Two electrons on a sphere, between two solvable couplings

Two electrons on the surface of a sphere in ℝ³ have H = −½(∇₁² + ∇₂²) + V, with V = 15/r along the chord r, for unit radius. For a radius of 15 bohr the energy is E/225 hartree. E is the lowest level of symmetry ³P°, whose states are functions of r times z₁ − z₂.

Bounds are rounded outwards (lower ones down, upper ones up), and λ's fraction of the way between the solvable couplings is rounded down. Relative errors come from the printed numbers.

Write the state as f(r) times the free state with orbital momenta 0 and 1. On f, H = 1 + K + V, and means ⟨…⟩ have the weight r³ on [0, 2]. Here Krᵏ = ¼k(k + 4) rᵏ − k(k + 2) rᵏ⁻². With V = λ/r and ε = E − 1, f = Σcₖrᵏ needs k(k + 2)cₖ = λcₖ₋₁ + [¼(k − 2)(k + 2) − ε]cₖ₋₂, with c₀ = 1.

To end at degree 4 the series needs ε = 8, and then c₁ = (1/3)λ, c₂ = −1 + (1/24)λ², c₃ = −(13/60)λ + (1/360)λ³, c₄ = 5/24 − (17/960)λ² + (1/8640)λ⁴ and c₅ = (193/8400)λ − (73/100800)λ³ + (1/302400)λ⁵. The largest zero of c₅, λ² = 219/2 + √(20169/4), λ ≈ 13.43536, gives the nodeless ground state f ≈ 1 + 4.478r + 6.521r² + 3.826r³ + 0.7831r⁴.

To end at degree 5 the series needs ε = 45/4, and then c₁ = (1/3)λ, c₂ = −45/32 + (1/24)λ², c₃ = −(91/288)λ + (1/360)λ³, c₄ = 495/1024 − (95/3456)λ² + (1/8640)λ⁴, c₅ = (7309/107520)λ − (109/86400)λ³ + (1/302400)λ⁵ and c₆ = −2145/65536 + (152231/46448640)λ² − (283/8294400)λ⁴ + (1/14515200)λ⁶. The largest zero of c₆, λ ≈ 19.24107, gives likewise f ≈ 1 + 6.414r + 14.02r² + 13.71r³ + 6.170r⁴ + 1.042r⁵.

ε(λ) is concave, being a minimum of linear functions, and λ = 15 lies at least 0.26950 of the way from 13.43536 to 19.24107, so ε ≥ 8 + 0.26950 × 13/4 ≥ 8.8758. The two exact states, used as trial states, give the tangents 8 + 1.56464 × 0.565135 ≤ 8.8843 and 45/4 − 4.24107 × 0.555252 ≤ 8.8952, whose slopes are their means of 1/r.

At λ = 15 itself, take ε = 8.83, the best from a scan, and stop at degree 5, working with exact coefficients and rounding only for display:
f ≈ 1 + 5r + 8.27125r² + 5.7446r³ + 1.5811r⁴ + 0.090043r⁵
(K + V − 8.83)f ≈ 0.03829r⁴ + 0.2179r⁵.
Both are positive, so Barta gives ε ≥ 8.83.
With 9.08 and degree 4:
f ≈ 1 + 5r + 8.24r² + 5.63r³ + 1.4313r⁴
(K + V − 9.08)f ≈ −0.09365r³ − 1.546r⁴.
Their signs differ everywhere, so the mean energy is lower and ε ≤ 9.08.

⟨Krᵏ⟩ = 0 and ⟨r⟩ = 8/5 give ⟨r²⟩ = 8/3, ⟨r³⟩ = 32/7, ⟨r⁴⟩ = 8, ⟨r⁵⟩ = 128/9, ⟨r⁶⟩ = 128/5, ⟨r⁷⟩ = 512/11 and ⟨r⁸⟩ = 256/3, and so on. So Barta's unrounded f has ⟨f²⟩ ≈ 5970.7, mean 8.83 + 0.0517195 and variance 0.000113. The series ends at degree 5 with one change of sign at λ ≈ 10.67, where the second level is therefore at least 45/4, and it rises with λ, so Temple subtracts 0.000113/(45/4 − 8.8817195).

Against the estimate ε ≈ 8.88169852 from 14 powers:
method | ε | relative error
chord | ≥ 8.8758 | 0.066%
series of degree 5 | ≥ 8.83 | 0.58%
Temple | ≥ 8.881671 | 0.00031%
better tangent | ≤ 8.8843 | 0.029%
series of degree 4 | ≤ 9.08 | 2.2%
mean of Barta's f | ≤ 8.881720 | 0.00024%
Hence 9.881671 ≤ E ≤ 9.881720.